Delsarte–Yudin bounds for 24 particles on a circle with the flat-topped repulsion exp(−(r/0.8)³)

N = 24 classical particles lie on the unit circle in ℝ², and r is the chord between two. The energy E sums exp(−(r/0.8)³) over all 276 pairs, and E₀ is its minimum. Particles may coincide.

Bounds, including those on the energy's second difference in N, are rounded outwards (lower ones down, upper ones up). Gaps and the slack on the trial come from the printed bounds.

Write exp(−(r/0.8)³) as f(t), with t = x·y = 1 − r²/2. For a pair at the angle θ put P_k(t) = cos kθ. By the addition theorem, each structure factor S_k = 1 + (1/12) Σ_pairs P_k(t) is a sum of squares. For h = Σ c_k P_k,
E = 288 c₀ − 12 h(1) + Σ_pairs (f − h) + 12 Σ_(k≥1) c_k S_k,
so E₀ ≥ 288 c₀ − 12 h(1) if h ≤ f and c₁, c₂, … ≥ 0. Numerically f = 0.235 + 0.411 P₁ + 0.270 P₂ + 0.121 P₃ + 0.0222 P₄ − 0.0176 P₅ − 0.0207 P₆ − 0.0121 P₇ + … The negative P₅ term rules out h = f.

Linear programs find h, and interval arithmetic proves h ≤ f. The dual optimum (uncertified) gives a particle w partners at each contact point t, and its first negative S_k shows the least degree worth trying next.
degree | t (w) with w ≥ 0.01 | f(t) | lower bound | next S_k ≤ −0.002 (k ≤ 30) | seconds
1 | −0.043 (23) | 0.003 | 0.7 | S₂ = −22 | 0.04
2 | −1 (7.9), 0.455 (15.1) | 2×10⁻⁷, 0.108 | 19.6 | S₃ = −22 | 0.04
3 | −0.733 (11.4), 0.572 (10), 1 (1.6) | 3×10⁻⁶, 0.213, 1 | 44.89 | S₄ = −16 | 0.06
4 | −1 (3.6), −0.561 (7.8), 0.446 (8.3), 1 (3.3) | 2×10⁻⁷, 2×10⁻⁵, 0.102, 1 | 49.442 | S₇ = −5.2 | 0.07
7 | −0.979 (4.2), −0.528 (7.4), 0.456 (8.2), 1 (3.2) | 2×10⁻⁷, 3×10⁻⁵, 0.109, 1 | 49.505 | S₈ = −4.5 | 0.07
9 | −0.994 (4), −0.537 (7.1), −0.27 (0.86), 0.485 (8), 1 (3.1) | 2×10⁻⁷, 3×10⁻⁵, 0.0004, 0.13, 1 | 49.6074 | S₁₀ = −1.9 | 0.06
12 | −1 (4), −0.5 (8), 0.5 (8), 1 (3) | 2×10⁻⁷, 4×10⁻⁵, 0.142, 1 | 49.619459 | – | 0.08

The best of 300 descents puts the particles on 6 sites, to within r = 0.02: 6 sites holding 4. Pairs of sites lie at t = −1 (×3), −1/2 (×6), 1/2 (×6). Its S_k start 0, 0, 0, 0, 0, 24, 0. Its verified energy gives 49.619459 ≤ E₀ ≤ 49.619460. Random positions average 64.89, so the correlation energy (the amount that the upper bound saves) is 15.27. Relative to the correlation energy, the gap is 320% at degree 1, 197% at 2, 31% at 3, 1.2% at 4, 0.75% at 7, 0.079% at 9 and under 0.0001% at 12.

A short certificate is exactly
h = 0.213906 + 0.37599 P₁ + 0.24955 P₂ + 0.1176 P₃ + 0.03191 P₄ + 0.00458 P₇ + 0.00462 P₈ + 0.00184 P₉,
with h ≤ f proved on 33 subintervals. It has h(1) = 0.999996 against f(1) = 1, so E₀ ≥ 49.6049. Its slack on the trial is 0.0146. From unrounded values, the S_k supply under 0.1% of that. The table shares out the rest, assigning the trial's pairs to the nearest local minimum of f − h.
t | P₁, P₂, P₃, P₄, P₇, P₈, P₉ | f | h | pairs | share of slack
−0.994 | −0.994, 0.976, −0.946, 0.905, −0.72, 0.64, −0.552 | 2×10⁻⁷ | −0.000014 | 48 | 8.0%
−0.539 | −0.539, −0.419, 0.991, −0.649, −0.747, −0.158, 0.917 | 0.000026 | 0.000025 | 96 | 12.0%
−0.269 | −0.269, −0.855, 0.729, 0.463, 0.944, −0.571, −0.637 | 0.000372 | 0.000365 | 0 | 0%
0.485 | 0.485, −0.53, −0.999, −0.439, 0.392, −0.614, −0.988 | 0.129812 | 0.129796 | 96 | 79.0%
1 | 1, 1, 1, 1, 1, 1, 1 | 1.000000 | 0.999996 | 36 | 1.0%

The same h gives E₀ ≥ 0.106953N² − 0.499998N for every N.
N | lower | trial's sites × occupancy | upper
22 | 40.765 | 4×4 + 2×3 | 41.133
23 | 45.078 | 5×4 + 1×3 | 45.328
24 | 49.6049 | 6×4 | 49.619460
25 | 54.345 | 1×5 + 5×4 | 54.641
26 | 59.300 | 2×5 + 4×4 | 59.723
With the best bounds for 24, this puts E₀(25) − 2E₀(24) + E₀(23) between 0.18 and 0.74.

Must particles come close? If all pairs have r ≥ r₀, h ≤ f is only needed there, and degree 30 gives E ≥ 49.6565 for r₀ = 0.02. That exceeds the upper bound, so every ground state has a pair with r < 0.02.